Ground-space overlaps and the gap of a qutrit chain with a matrix-product ground state

On an infinite chain with the states |0⟩, |1⟩, |2⟩, Ω has amplitudes ⋯A(s₁)A(s₂)⋯, where
A(0) = [[1,−1], [−1,1]]
A(1) = [[1,2], [−1,−1]]
A(2) = [[2,2], [0,1]]
In H = Σhᵢ, each h projects 2 adjacent sites on the kernel of their density matrix in Ω. Bound the bulk gap Δ.

All bounds are rounded outwards (lower ones down, upper ones up). Percentages come from the printed bounds.

The entries of A(s₁)A(s₂) give the 2-site states that occur in Ω:
(1,1): 2|00⟩ + 2|01⟩ + 2|02⟩ − |10⟩ − |11⟩ + 2|12⟩ + 4|22⟩
(1,2): −2|00⟩ + 3|01⟩ + |02⟩ + |10⟩ + 4|12⟩ + 2|21⟩ + 6|22⟩
(2,1): −2|00⟩ − 2|01⟩ − 2|02⟩ − 2|12⟩ − |20⟩ − |21⟩
(2,2): 2|00⟩ − 3|01⟩ − |02⟩ − |11⟩ − 3|12⟩ + |20⟩ − |21⟩ + |22⟩
They span 4 of 9 dimensions. Products of length 2 span all 2×2 matrices and 3 sites have exactly 4 zero-energy states. So on any longer stretch those differ only by their end indices, and Ω is the infinite chain's only one.

Lower bounds. Let εₘ be the least nonzero level of m consecutive terms with open ends. Terms more than 1 apart commute, so their products are ≥ 0, and ‖h‖ ≤ 1. Squaring the block and adding its translates, as Knabe did, then gives Δ ≥ (mεₘ − 1)/(m − 1), which no length below makes positive. A semidefinite program also finds a γ for which H² − γH splits into positive m-term pieces and positive distant products, so Δ ≥ γ.
m | largest matrix | εₘ ≥ | unknowns in the program | γ | seconds
2 | 27 | 0.1236 | 15 | fails (≈ −0.45) | 0.01
3 | 81 | 0.0922 | 276 | 0.0227 | 0.1
4 | 243 | 0.0843 | 3003 | 0.0772 | 8
5 | 729 | 0.0844 | – | not run | 0.5

The transfer map E(X) = ΣA(s)XA(s)ᵀ is [[6,5,5,9], [−2,2,−1,−1], [−2,−1,2,−1], [2,0,0,3]] on X₁₁,X₁₂,X₂₁,X₂₂. From (x − 3)(x³ − 10x² + 29x − 40) = 0 its top eigenvalue is λ = 6.476, with left eigenvector L = [[1,0.9132], [0.9132,2.064]] and right R = [[1,−0.4704], [−0.4704,0.5755]]. The next in modulus is 3, so the correlation length is 1.30.

Inner products of n-site ground states are entries of Eⁿ:
E²: [[34,35,35,71], [−16,−5,−14,−22], [−16,−14,−5,−22], [18,10,10,27]]
E³: [[206,205,205,449], [−102,−76,−103,−191], [−102,−103,−76,−191], [122,100,100,223]]
E⁴: [[1314,1235,1235,2791], [−636,−559,−640,−1312], [−636,−640,−559,−1312], [778,710,710,1567]]
E⁵: [[8526,7805,7805,17729], [−4042,−3658,−3901,−8461], [−4042,−3901,−3658,−8461], [4962,4600,4600,10283]]
They fix δ = ‖G_XY G_YZ − G_XYZ‖, where G projects on the zero-energy states of adjacent stretches X, Y, Z. Following Fannes, Nachtergaele and Werner, cover the chain by blocks XY of m terms, s = |X| = |Z| sites apart. Each is at least εₘ(1 − G), and those projectors add up to an operator with gap at least 1 − 2δ. Averaging over the s placements gives Δ ≥ (s/m)εₘ(1 − 2δ):
2+1+2 sites: δ ≤ 0.786, no bound
2+2+2 sites: δ ≤ 0.386, Δ ≥ (2/3)·0.0922·0.228 ≥ 0.0140
3+2+3 sites: δ ≤ 0.352, Δ ≥ (3/4)·0.0843·0.296 ≥ 0.0187
3+3+3 sites: δ ≤ 0.113, Δ ≥ (3/5)·0.0844·0.774 ≥ 0.0391
Nachtergaele's martingale method instead sorts an excitation by the leftmost site Z at which it leaves the ground space. If YZ has n sites and m terms, X is infinite and δ√n < 1, then Δ ≥ εₘ(1 − δ√n)²/m:
∞+2+1 sites: δ ≤ 0.367, δ√3 ≤ 0.636, Δ ≥ 0.1236·0.364²/2 ≥ 0.00818
∞+3+1 sites: δ ≤ 0.13, δ√4 ≤ 0.26, Δ ≥ 0.0922·0.74²/3 ≥ 0.0168
∞+4+1 sites: δ ≤ 0.0458, δ√5 ≤ 0.103, Δ ≥ 0.0843·0.897²/4 ≥ 0.0169
∞+5+1 sites: δ ≤ 0.0237, δ√6 ≤ 0.059, Δ ≥ 0.0844·0.941²/5 ≥ 0.0149

One site has density matrix [[0.362,0.0505,0.148], [0.0505,0.160,0.0843], [0.148,0.0843,0.478]]. A single mode Σₓe^(ikx)(Oₓ − ⟨O⟩)Ω is orthogonal to Ω, so Δ is at most its energy f/S, where f and S are the Fourier sums over all x of ⟨O₀†HOₓ⟩ and of the connected Cₓ = ⟨O₀†Oₓ⟩. Cₓ and S come from unrounded values:
O | ⟨O⟩ | C₀, C₁, C₂ | f | k | S | Δ ≤
|0⟩⟨0| | 0.362 | 0.231, 0.0926, 0.0244 | 0.1407 + 0.01010 cos k | 0 | 0.4517 | 0.334
|0⟩⟨1| | 0.0505 | 0.158, −0.00225, 0.0124 | 0.12705 − 0.056103 cos k | 0 | 0.21177 | 0.336
|0⟩⟨2| | 0.148 | 0.456, 0.0171, 0.00460 | 0.511 − 0.00187 cos k | 0 | 0.496 | 1.03
|1⟩⟨0| | 0.0505 | 0.359, −0.00225, 0.0124 | 0.4520 − 0.09313 cos k | 0 | 0.4134 | 0.869
|1⟩⟨1| | 0.160 | 0.135, −0.00185, −0.00148 | 0.1973 − 0.07150 cos k | 0 | 0.1269 | 0.992
|1⟩⟨2| | 0.0843 | 0.471, 0.0427, 0.0246 | 0.612 − 0.0706 cos k | 0 | 0.654 | 0.828
|2⟩⟨0| | 0.148 | 0.340, 0.0171, 0.00460 | 0.3863 − 0.007260 cos k | 0 | 0.3801 | 0.998
|2⟩⟨1| | 0.0843 | 0.153, 0.0427, 0.0246 | 0.1085 − 0.003550 cos k | 0 | 0.3367 | 0.312
|2⟩⟨2| | 0.478 | 0.250, 0.0984, 0.0288 | 0.166 − 0.000192 cos k | 0 | 0.494 | 0.336
Optimizing a plane wave of one tensor that replaces the A's on 1, 2, 3, 4, 5 sites (8, 24, 72, 216, 648 parameters, 2 s) gives Δ ≤ 0.121, 0.0910, 0.0878, 0.0871, 0.0869 at k = 0.

So 0.0772 ≤ Δ ≤ 0.0869, a width of 11% of the upper bound. Overlapping blocks reach 45% of the upper bound, and the martingale method 19%.